Density-matrix conditions for an octagonal bipyramid in the Hubbard model

The 10 sites have one orbital each, and the 24 bonds are 1–2–…–9, 1–8, 1–9, 1–10, 2–9, 2–10, 3–9, 3–10, 4–9, 4–10, 5–9, 5–10, 6–9, 6–10, 7–9, 7–10 and 8–10. The Hamiltonian is H = −t Σ hᵢⱼ + U Σ nᵢ↑nᵢ↓, where hᵢⱼ = Σσ (c†ᵢσ cⱼσ + h.c.) hops along a bond. Here t = 1 and U = 3, so energies are in units of t.

We bound E₀, the lowest energy of this finite lattice model with six electrons and any spin, by minimizing ⟨H⟩ under conditions that every two-electron density matrix obeys. The dual solutions are verified in interval arithmetic.

Bounds are rounded outwards (lower ones down, upper ones up). Gaps, gains and their percentages come from the printed numbers, and those marked ≤ are rounded up.

The one-electron levels are −5.123, −1.414 (twice), 0 (three times), 1.414 (twice), 2 and 3.123, so six free electrons close a shell below a gap of 1.414. The best determinant found gives E₀ ≤ −13.120 and a Lanczos vector of spin 0 over 14,400 determinants gives E₀ ≤ −13.775, a correlation energy of 0.655.

Averaged over spin rotations and the 32 permutations of the sites that preserve H, the one- and two-electron density matrices have 176 distinct entries, which fix ⟨H⟩ and are tied by ⟨Σnᵢ⟩ = 6 and ⟨c†c(Σnᵢ − 6)⟩ = 0. Condition D asks for ⟨A†A⟩ ≥ 0 for every combination A of products cc, which gives blocks of 55 singlet and 45 triplet pairs. Alone, it lets all 15 electron pairs take the ground state of two electrons with the one-body terms divided by 5. That energy is at least −1.8934 for a singlet and −1.3075 for a triplet, so E₀ ≥ 15×(−1.8934) = −28.4010. This puts 5.75 electrons in one orbital.

Q does the same for c†c†, and G for c†c less a constant, with 100 charge and 100 spin operators. T1 and T2 ask for ⟨A†A + AA†⟩ ≥ 0 with A made of ccc or of c†cc, in which three-electron terms cancel; T2 has 1000 spin-½ and 450 spin-3/2 operators. Symmetry splits the blocks further.

conditions | largest block | seconds | E₀ ≥ | gap/correlation energy
DQ | 16 | 0.1 | −14.718 | 144%
DG | 22 | 0.3 | −13.950 | 27%
DQG | 22 | 0.4 | −13.916 | 22%
DQG + T1 | 63 | 1.4 | −13.878 | 16%
DQG + T2 terms within a bond | 27 | 0.5 | −13.916 | 22%
DQG + T2 terms on any two sites | 60 | 0.7 | −13.909 | 20%
DQG + T1 + T2 | 192 | 16 | −13.806 | 4.7%

The optima found violate the missing conditions by these lowest eigenvalues, for A with a unit vector of coefficients over distinct products of spin orbitals.

optimum | Q (singlet, triplet) | G (charge, spin) | T1 (spin ½, 3/2) | T2 (spin ½, 3/2)
D | −1.9, −1.9 | −0.88, −12 | −1.9, −1.9 | −12, −12
DQ | imposed | −0.095, −0.16 | −0.053, −0.026 | −0.18, −0.17
DG | −0.054, ≥ 0 | imposed | −0.056, ≥ 0 | −0.061, −0.0088
DQG | imposed | imposed | −0.010, ≥ 0 | −0.014, −0.0067
DQG + T1 | imposed | imposed | imposed | −0.0076, −0.0038

A most violated T2 operator at the DQG optimum has 2%, 51% and 47% of its weight on one, two and three sites. Of the 0.110 that T1 and T2 gain together, T1 alone brings 35% and T2 within bonds 0%. Taking one block out of DQG lowers its unrounded bound by 0.302 for G's spin block, 0.286 for D's singlets, 0.042 for G's charge block, 0.034 for Q's singlets and 0.028 for D's triplets, and by under 0.001 for Q's triplets. Some of the uncertified optimal moments compare with the symmetry-averaged trial state's as follows.

moment | DQ | DQG | all five | trial state
⟨n₁⟩ | 0.647 | 0.649 | 0.650 | 0.650
⟨n₉⟩ | 0.413 | 0.403 | 0.400 | 0.399
⟨n₁↑n₁↓⟩ | 0.020 | 0.049 | 0.056 | 0.059
⟨n₉↑n₉↓⟩ | 0.002 | 0.019 | 0.025 | 0.027
⟨h₁₂⟩ | 0.943 | 0.941 | 0.950 | 0.955
⟨h₁₉⟩ | 0.479 | 0.480 | 0.482 | 0.482
⟨S₁·S₂⟩ | −0.187 | −0.126 | −0.126 | −0.126
⟨S₁·S₉⟩ | −0.033 | −0.026 | −0.024 | −0.023
natural occupation 2 | 1.892 | 1.879 | 1.897 | 1.910
natural occupation 3 | 1.892 | 1.879 | 1.897 | 1.910
natural occupation 4 | 0.053 | 0.075 | 0.062 | 0.054
natural occupation 5 | 0.053 | 0.075 | 0.062 | 0.054

As the electron number N varies, the first three rungs give these lower bounds.

N | best determinant | trial spin | E₀ ≤ | DQ | DG | DQG | last gap/correlation energy
2 | −9.89205 | 0 | −9.95803 | −9.95804 | −9.95804 | −9.95804 | ≤0.02%
3 | −11.079 | 1/2 | −11.194 | −11.370 | −11.228 | −11.228 | 30%
4 | −12.257 | 1 | −12.415 | −12.723 | −12.485 | −12.481 | 42%
5 | −12.721 | 1/2 | −13.136 | −13.803 | −13.381 | −13.303 | 40%
6 | −13.120 | 0 | −13.775 | −14.718 | −13.950 | −13.916 | 22%
7 | −12.583 | 1/2 | −13.271 | −14.652 | −13.679 | −13.620 | 51%
8 | −11.777 | 0 | −12.516 | −14.243 | −13.128 | −13.067 | 75%